Building the Kantorovich potential of four electrons on 9 sites of a square lattice

A finite lattice model has four electrons, at most one per site. The sites are A (1,0), B (3,0), C (0,1), D (1,1), E (2,1), F (3,1), G (1,2), H (2,2), J (3,2):

    A   B
  C D E F
    G H J

The softened Coulomb pair energy 200/√(r² + 1) is rounded to w = 141, 115, 89, 82, 67, 63, 60 at squared distances r² = 1, 2, 4, 5, 8, 9, 10. The mean occupations are ρ = A 0.4, B 0.2, C 0.8, D 0.6, E 0.4, F 0.2, G 0.8, H 0.4, J 0.2. A plan is a mixture of configurations (lists of occupied sites) with these means, and V is the least mean repulsion of any plan. No quantum state with these occupations has less.

The pair energies are
   B   C   D   E   F   G   H   J
A 89 115 141 115  82  89  82  67
B     60  82 115 141  67  82  89
C        141  89  63 115  82  60
D            141  89 141 115  82
E                141 115 141 115
F                     82 115 141
G                        141  89
H                            141

Given any potential u on the sites, call a configuration's repulsion minus its sum of u its net energy. If c is the lowest of the 126 net energies, averaging gives V ≥ c + Σ u_i ρ_i. Start from the Hartree potential Σ_{j≠i} w_ij ρ_j, rounded: u = A 374, B 311, C 328, D 435, E 424, F 361, G 362, H 404, J 344. The lowest is ADFH, with c = 624 − 374 − 435 − 361 − 404 = −950, so V ≥ −950 + 1497 = 547.

If every lowest configuration has at most k electrons in a set S, but ρ(S) > k, raising u on S by δ gains δ(ρ(S) − k), until a fuller configuration ties. Each step scans many sets for an S with a large gain. It lists the configurations that are lowest, then one that ties with them soonest and its present net energy.
1. S = BCEG has ρ = 2.2 but gets none from ADFH. ABDH has 1 there, at 591 − 374 − 311 − 435 − 404 = −933, so δ = 17. Now u = (374, 328, 345, 435, 441, 361, 379, 404, 344), c = −950, V ≥ 584.4.
2. S = ACDG has ρ = 2.6 but gets 2 from ABDH, ADFH, BCDH. ADFG has 3 there, at 624 − 374 − 435 − 361 − 379 = −925, so δ = 25. Now u = (399, 328, 370, 460, 441, 361, 404, 404, 344), c = −1000, V ≥ 599.4.
3. S = CDEG has ρ = 2.6 but gets at most 2 from ABDH, ADFG, ADFH, BCDH. CDEJ has 3 there, at 628 − 370 − 460 − 441 − 344 = −987, so δ = 13. Now u = (399, 328, 383, 473, 454, 361, 417, 404, 344), c = −1026, V ≥ 607.2.
4. S = GH has ρ = 1.2 but gets at most 1 from ADFG, BCDH, CDEJ. ABGH has 2 there, at 550 − 399 − 328 − 417 − 404 = −998, so δ = 28. Now u = (399, 328, 383, 473, 454, 361, 445, 432, 344), c = −1054, V ≥ 612.8.
5. S = CDG has ρ = 2.2 but gets at most 2 from ABGH, ADFG, BCDH. CDFG has 3 there, at 631 − 383 − 473 − 361 − 445 = −1031, so δ = 23. Now u = (399, 328, 406, 496, 454, 361, 468, 432, 344), c = −1100, V ≥ 617.4.
6. S = ACDEGH has ρ = 3.4 but gets 3 from ADFG, BCDH, CDFG. ACEG has 4 there, at 638 − 399 − 406 − 454 − 468 = −1089, so δ = 11. Now u = (410, 328, 417, 507, 465, 361, 479, 443, 344), c = −1133, V ≥ 621.8.
7. S = EFHJ has ρ = 1.2 but gets 1 from ACEG, ADFG, BCDH, CDFG. CDEH has 2 there, at 709 − 417 − 507 − 465 − 443 = −1123, so δ = 10. Now u = (410, 328, 417, 507, 475, 371, 479, 453, 354), c = −1143, V ≥ 623.8.
8. S = GH has ρ = 1.2 but gets 1 from ACEG, ADFG, BCDH, CDEH, CDFG, CDFH. CEGH has 2 there, at 683 − 417 − 475 − 479 − 453 = −1141, so δ = 2. Now u = (410, 328, 417, 507, 475, 371, 481, 455, 354), c = −1145, V ≥ 624.2.
9. S = J has ρ = 0.2 but gets none from ACEG, ADFG, BCDH, CDEH, CDFG, CDFH, CEGH. CEGJ has 1 there, at 583 − 417 − 475 − 481 − 354 = −1144, so δ = 1. Now u = (410, 328, 417, 507, 475, 371, 481, 455, 355), c = −1145, V ≥ 624.4.
10. S = ACDGHJ has ρ = 3.2 but gets 3 from ACEG, ADFG, BCDH, CDEH, CDFG, CDFH, CEGH, CEGJ. ADGH has 4 there, at 709 − 410 − 507 − 481 − 455 = −1144, so δ = 1. Now u = (411, 328, 418, 508, 475, 371, 482, 456, 356), c = −1148, V ≥ 624.6.

The lowest configurations can now be mixed into ρ, and such a plan attains the bound:
probability | configuration | repulsion | sum of u
0.2 | ACEG | 115 + 115 + 89 + 89 + 115 + 115 = 638 | 1786
0.2 | ADGH | 141 + 89 + 82 + 141 + 115 + 141 = 709 | 1857
0.2 | BCDH | 60 + 82 + 82 + 141 + 82 + 115 = 562 | 1710
0.2 | CDFG | 141 + 63 + 115 + 89 + 141 + 82 = 631 | 1779
0.2 | CEGJ | 89 + 115 + 60 + 115 + 115 + 89 = 583 | 1731
Hence V = 0.2·638 + 0.2·709 + 0.2·562 + 0.2·631 + 0.2·583 = 624.6, which is 123.96 below the mean field, Σ_{i<j} w_ij ρ_i ρ_j = 748.56. Relative to that 123.96, the gap was 63% initially, 20% after step 2, 5.8% after step 5, 0.32% after step 8 and 0.16% after step 9.

Other starting points would have given:
trial potential | u, rounded | lowest | V ≥ | gap
zero | 0, 0, 0, 0, 0, 0, 0, 0, 0 | ABCJ, BCGJ | 480 | 117%
the Fermi–Amaldi potential, 3/4 of Σ_{j≠i} w_ij ρ_j | 281, 233, 246, 326, 318, 271, 272, 303, 258 | ACFH | 561.2 | 51%
the potential of ρ less the one unit of charge nearest the site (its own first) | 290, 219, 299, 379, 340, 248, 334, 320, 236 | BCDH | 599.4 | 20%